Where Temple's bound loses for ¹A₁′, ³A₂″ and ³E′ in two electrons on five charges 5/4 (trigonal bipyramid, R = 1.5 bohr)

Two electrons move in the continuum around fixed point charges: X(1) and X(2) are the poles of a trigonal bipyramid with every edge R, and X(3), X(4) and X(5) go round its equator, where R = 1.5. In atomic units Ĥ = h₁ + h₂ + 1/r₁₂, with h = −∇²/2 − (5/4)/r_X(1) − (5/4)/r_X(2) − (5/4)/r_X(3) − (5/4)/r_X(4) − (5/4)/r_X(5). Energies omit the Coulomb energy among the centres, 9·(25/16)/1.5 + (25/16)/2.449 ≈ 10.013. The point group is D3h, with X(1) at (0, 0, 1.22) and X(3) at (0.87, 0, 0) and the others placed by symmetry. In each of the sectors ¹A₁′ (totally symmetric), ³A₂″ (transforming like z) and ³E′ (transforming like x), the levels are E₀ ≤ E₁ ≤ …, with each multiplet counted once. How is a trial function's residual spread over kinetic energy, and what does weighting it gain?

Bounds are rounded outwards (lower ones and ρ down, upper ones up), and gaps and percentages come from the printed numbers. Gaps, w and w·m are rounded up, and shares of ‖r‖² down.

Certified lower bounds on the levels of h include −4.707 (1a₁′), −3.491 (1a₂″), −3.282 (1e′), −2.575 (2a₁′), −1.943 (2e′), −1.671 (2a₂″) and −1.634 (3e′). Their sums bound the levels of Ĥ, as the repulsion is positive. Bazley's projection, 1/r₁₂ ≥ (Q r₁₂ Q)⁻¹ with Q spanned by the pairs of 35 orbitals, restores part of it:

sector | some low configurations without repulsion | Bazley's E₀ ≥ | Bazley's E₁ ≥
¹A₁′ | (1a₁′)² −9.414, 1a₁′ 2a₁′ −7.282, (1a₂″)² −6.982 | −8.579 | −6.706
³A₂″ | 1a₁′ 1a₂″ −8.198, 1a₁′ 2a₂″ −6.378, 1a₂″ 2a₁′ −6.066 | −7.626 | −6.006
³E′ | 1a₁′ 1e′ −7.989, 1a₁′ 2e′ −6.650, 1a₁′ 3e′ −6.341 | −7.390 | −6.159

For a normalized ψ of K symmetrized correlated Gaussians, λ = ⟨Ĥ⟩ is an upper bound and r = (Ĥ − λ)ψ is the residual. If λ < ρ ≤ E₁, then (Ĥ − E₀)(Ĥ − ρ) ≥ 0, which gives Temple's E₀ ≥ λ − ‖r‖²/(ρ − λ). Even with half its kinetic energy, h is certified to stay above −5.6. So with T the electrons' kinetic energy and any s > 0, Ĥ + c ≥ (T + s)/2 for c = 11.2 + s/2. Dividing the product by Ĥ + c discounts the residual's short wavelengths, and gives the weighted bound E₀ ≥ λ − μ(ρ + c)/(ρ − λ) for a certified μ ≥ 2⟨r|(T + s)⁻¹|r⟩. Both norms are rounded up far enough to cover the rounding of λ.

Both norms come from m(t) = ⟨r|exp(−tT)|r⟩, in which kinetic energies above about 1/t are damped: ‖r‖² = m(0), and μ must be at least 2∫exp(−st)m(t)dt over t > 0. That integrand is convex, so trapezoids overestimate it, and any μ ≥ Σ w·m will do. The weight w is exp(−st) times the lengths of the intervals beside t, with 2/s for the unbounded one. Each sector's first table has m for several bases, and that sum for the largest, all rounded up. Its second compares some smaller bases' gaps with their error, estimated by the height δ of their λ above the best one.

¹A₁′ has ρ = −6.706, s = 2 and c = 12.2:

t | m, K = 4 | m, K = 16 | m, K = 64 | w | w·m
0 | 1.71 | 0.574 | 0.104 | 2.00×10⁻⁵ | 2.08×10⁻⁶
2×10⁻⁵ | not computed | not computed | 0.0229 | 0.000100 | 2.29×10⁻⁶
0.0001 | not computed | not computed | 0.00714 | 0.000480 | 3.43×10⁻⁶
0.0005 | not computed | 0.145 | 0.00249 | 0.00190 | 4.74×10⁻⁶
0.002 | 0.814 | 0.0485 | 0.000921 | 0.00947 | 8.73×10⁻⁶
0.01 | 0.349 | 0.0167 | 0.000241 | 0.0471 | 1.14×10⁻⁵
0.05 | 0.0905 | 0.00386 | 4.63×10⁻⁵ | 0.172 | 7.97×10⁻⁶
0.2 | 0.0143 | 0.000566 | 6.14×10⁻⁶ | 0.637 | 3.92×10⁻⁶
1 | 0.000476 | 3.00×10⁻⁵ | 3.31×10⁻⁷ | 0.244 | 8.08×10⁻⁸

The sum is at most 4.47×10⁻⁵. With μ = 4.47×10⁻⁵ and λ = −8.538660 the gap is 4.47×10⁻⁵·5.494/1.832660 ≤ 0.000135, against Temple's 0.104/1.832660 ≤ 0.0568. So E₀ ∈ [−8.538795, −8.538660].

K | λ | δ | ‖r‖² | μ | Temple gap/δ | weighted gap/δ
1 | −8.358 | 0.181 | 3.05 | 0.335 | 10 | 6.2
2 | −8.464 | 0.0747 | 2.45 | 0.150 | 19 | 6.3
4 | −8.516 | 0.0227 | 1.71 | 0.0527 | 42 | 7.0
8 | −8.5333 | 0.00536 | 0.996 | 0.0126 | 102 | 7.1
16 | −8.53755 | 0.00111 | 0.574 | 0.00285 | 282 | 7.7

³A₂″ has ρ = −6.006, s = 2 and c = 12.2:

t | m, K = 4 | m, K = 16 | m, K = 64 | w | w·m
0 | 1.66 | 0.653 | 0.0904 | 2.00×10⁻⁵ | 1.81×10⁻⁶
2×10⁻⁵ | not computed | not computed | 0.0151 | 0.000100 | 1.51×10⁻⁶
0.0001 | not computed | not computed | 0.00495 | 0.000480 | 2.38×10⁻⁶
0.0005 | not computed | 0.200 | 0.00177 | 0.00190 | 3.37×10⁻⁶
0.002 | 0.781 | 0.0640 | 0.000627 | 0.00947 | 5.94×10⁻⁶
0.01 | 0.296 | 0.0188 | 0.000204 | 0.0471 | 9.61×10⁻⁶
0.05 | 0.0647 | 0.00437 | 4.49×10⁻⁵ | 0.172 | 7.73×10⁻⁶
0.2 | 0.0149 | 0.000640 | 5.61×10⁻⁶ | 0.637 | 3.58×10⁻⁶
1 | 0.00174 | 3.42×10⁻⁵ | 3.17×10⁻⁷ | 0.244 | 7.74×10⁻⁸

The sum is at most 3.61×10⁻⁵. With μ = 3.61×10⁻⁵ and λ = −7.610109 the gap is 3.61×10⁻⁵·6.194/1.604109 ≤ 0.000140, against Temple's 0.0904/1.604109 ≤ 0.0564. So E₀ ∈ [−7.610249, −7.610109].

K | λ | δ | ‖r‖² | μ | Temple gap/δ | weighted gap/δ
1 | −7.418 | 0.192 | 2.82 | 0.322 | 10 | 7.4
2 | −7.527 | 0.0831 | 2.46 | 0.168 | 19 | 8.2
4 | −7.589 | 0.0211 | 1.66 | 0.0461 | 50 | 8.5
8 | −7.6042 | 0.00591 | 1.02 | 0.0141 | 108 | 9.2
16 | −7.6087 | 0.00141 | 0.653 | 0.00339 | 289 | 9.3

³E′ has ρ = −6.159, s = 2 and c = 12.2:

t | m, K = 4 | m, K = 16 | m, K = 64 | w | w·m
0 | 1.54 | 0.524 | 0.132 | 0.000100 | 1.32×10⁻⁵
0.0001 | not computed | not computed | 0.0137 | 0.000500 | 6.85×10⁻⁶
0.0005 | not computed | 0.151 | 0.00422 | 0.00190 | 8.02×10⁻⁶
0.002 | 0.686 | 0.0761 | 0.00168 | 0.00947 | 1.60×10⁻⁵
0.01 | 0.277 | 0.0262 | 0.000599 | 0.0471 | 2.83×10⁻⁵
0.05 | 0.0828 | 0.00568 | 0.000137 | 0.172 | 2.36×10⁻⁵
0.2 | 0.0149 | 0.00105 | 1.54×10⁻⁵ | 0.637 | 9.81×10⁻⁶
1 | 0.000841 | 4.04×10⁻⁵ | 6.55×10⁻⁷ | 0.244 | 1.60×10⁻⁷

The sum is at most 0.000106. With μ = 0.000106 and λ = −7.371258 the gap is 0.000106·6.041/1.212258 ≤ 0.000529, against Temple's 0.132/1.212258 ≤ 0.109. So E₀ ∈ [−7.371787, −7.371258].

K | λ | δ | ‖r‖² | μ | Temple gap/δ | weighted gap/δ
1 | −7.188 | 0.183 | 2.74 | 0.299 | 15 | 9.6
2 | −7.308 | 0.0633 | 2.18 | 0.114 | 30 | 9.5
4 | −7.347 | 0.0243 | 1.54 | 0.0469 | 53 | 9.8
16 | −7.3695 | 0.00176 | 0.524 | 0.00417 | 246 | 12

At most 2.72 m(t) of ‖r‖² can lie at kinetic energies T < 1/t, so the rest lies higher. That share is shown for the largest basis, using a lower bound on its ‖r‖². The table also gives the factors by which the error and the two norms fall as K grows, and the enclosure's width relative to the ionization energy (the ion's ground energy, from a separate trial function, less this level's upper bound: −4.706 + 8.538 = 3.832 for ¹A₁′, −4.706 + 7.610 = 2.904 for ³A₂″, −4.706 + 7.371 = 2.665 for ³E′).

sector | share of ‖r‖² | K | δ falls by | μ by | ‖r‖² by | width | seconds for the largest basis
¹A₁′ | 1 − 2.72·0.00714/0.103 ≥ 81% at T > 10000 | 4 → 16 | 20 | 18 | 3.0 | 0.0035% | 45
³A₂″ | 1 − 2.72·0.00495/0.0902 ≥ 85% at T > 10000 | 4 → 16 | 15 | 14 | 2.5 | 0.0048% | 45
³E′ | 1 − 2.72·0.0137/0.131 ≥ 71% at T > 10000 | 2 → 16 | 36 | 27 | 4.2 | 0.020% | 44